Grand potential of free fermions on a three-dimensional net with coordination 4, 5, 6 and 7 at T = 1

The infinite net has sites A, B, C and D in each cell (r₁,r₂,r₃). The bonds are A–B, A–B(1,0,0), A–B(0,−1,0), A–B(1,−1,0), A–C(0,1,−1), A–D, B–C, B–C(0,1,0), B–D(−1,0,−1), C–D, C–D(−1,0,0) and their translates, where a bare letter means cell 0. Spinless fermions hop with the one-particle matrix h, whose elements are −1 on every bond, at zero chemical potential. With Boltzmann's constant 1, bound W = −T ln 2 − Ω, where Ω is the grand potential per site.

Bounds are rounded outwards (lower ones down, upper ones up), and the gaps between them come from the printed numbers.

Over h's eigenvalues ε, Ω = ⟨ε⟩/2 − T⟨ln 2cosh(ε/2T)⟩. So W is the mean of g(x) = ln cosh((1/2)√x) over the spectrum of x = h². As a sum of T ln(1 + x/ν²) over Matsubara frequencies ν, g has derivatives of alternating sign. The absolute entries of h map the site weights (3, 3, 2, 2) to (16, 18, 13, 10), at most 13/2 times as much, so x ≤ 169/4.

Summing the squares in a row of hᵏ gives the diagonal of h²ᵏ.
At A, h²: 6×1² = 6; h⁴: 6² + 2×3² + 4×2² + 17×1² = 87; h⁶: 4×16² + 13² + 10² + 5×5² + 4×4² + 11×3² + 11×2² + 20×1² = 1645.
At B, h²: 7×1² = 7; h⁴: 7² + 2×3² + 6×2² + 13×1² = 104; h⁶: 4×16² + 2×15² + 10² + 7×5² + 2×4² + 13×3² + 11×2² + 19×1² = 1961.
At C, h²: 5×1² = 5; h⁴: 5² + 2×3² + 17×1² = 60; h⁶: 2×15² + 3×10² + 5×5² + 11×3² + 9×2² + 23×1² = 1033.
At D, h²: 4×1² = 4; h⁴: 4² + 4×2² + 11×1² = 43; h⁶: 13² + 3×10² + 3×5² + 2×4² + 5×3² + 17×2² + 16×1² = 705.

For k = 0, 1, …, the moments mₖ = ⟨xᵏ⟩ begin 1, 11/2, 147/2, 1336, 56851/2, 1329221/2, 16527102, 858138663/2. The means of (169/4 − x)xᵏ begin 147/4, 1271/8, 14155/8, 56041/2, 4290935/8, 92421533/8.

A Gauss, Radau or Lobatto rule replaces the spectrum by a few weighted nodes with the same moments up to order K, fixing none, one or both ends of x's range as nodes. The others are the roots of a polynomial that is orthogonal under the weight which vanishes at those ends. The rule integrates a Hermite interpolant of g, whose remainder has one sign, so rules with a node at 0 give lower bounds and the others upper bounds.
K = 1: Lobatto gives (147/169) g(0) + (22/169) g(169/4), so W ≥ 0.333.
   Gauss gives g(11/2), so W ≤ 0.571.
K = 2: Radau gives (173/294) g(0) + (121/294) g(147/11), so W ≥ 0.477.
   Radau gives 0.9690 g(1271/294) + 0.03103 g(169/4) ≈ 0.4499 + 0.0794, so W ≤ 0.530.
K = 3: Lobatto gives 0.5322 g(0) + 0.4585 g(11.14) + 0.009317 g(169/4) ≈ 0 + 0.463 + 0.024, so W ≥ 0.487.
   Gauss, from the roots of 173x² − 3727x + 7783, gives 0.8127 g(2.343) + 0.1873 g(19.20) ≈ 0.218 + 0.283, so W ≤ 0.501.
K = 4: Radau, from the roots of 7783x² − 232577x + 1217513, gives 0.4192 g(0) + 0.48479 g(6.7675) + 0.096006 g(23.115) ≈ 0 + 0.3292 + 0.1650, so W ≥ 0.4942.
   Radau, from the roots of 2546129x² − 47913211x + 84548419, gives 0.76813 g(1.9711) + 0.228737 g(16.8470) + 0.003135 g(169/4) ≈ 0.17549 + 0.31462 + 0.00802, so W ≤ 0.4982.
K = 5: Lobatto, from the roots of x² − 26.976x + 124.06, gives 0.3897 g(0) + 0.4862 g(5.881) + 0.1230 g(21.09) + 0.001095 g(169/4) ≈ 0 + 0.2937 + 0.1984 + 0.0028, so W ≥ 0.4949.
   Gauss, from the roots of 255195x³ − 9716933x² + 84968317x − 94071688, gives 0.65369 g(1.2914) + 0.2910429 g(11.12376) + 0.055272 g(25.661) ≈ 0.10029 + 0.29379 + 0.10203, so W ≤ 0.4962.

Gaps are relative to the last row's midpoint, W ≈ 0.496, and some odd K are skipped.
K | W ≥ | W ≤ | gap/W
6 | 0.49556 | 0.49591 | 0.071%
7 | 0.49563 | 0.49575 | 0.024%
8 | 0.495694 | 0.495727 | 0.0067%
10 | 0.4957066 | 0.4957099 | 0.00067%
12 | 0.49570783 | 0.49570818 | 7.1×10⁻⁵%
These rules and 14 exact moments took 0.5 s. The high-temperature series begins 11/16 − 49/128 + 167/360 − 966467/1290240 ≈ 0.01952, with growing terms from the second on. At K = 8, knowing only x ≤ 169/2 gives W ≤ 0.495735, and having no ceiling W ≤ 0.495744, which multiply the gap by 1.2 and 1.5.

The derivatives of ½√x tanh(√x/2T) and of √x alternate too. At K = 12, the first gives the energy −0.7785392 ≤ ⟨H − μN⟩ ≤ −0.7785347 per site, hence for the entropy s = (⟨H − μN⟩ − Ω)/T, 0.4103158 ≤ s ≤ 0.4103207. The second gives −0.974 ≤ Ω ≤ −0.947 at T = 0.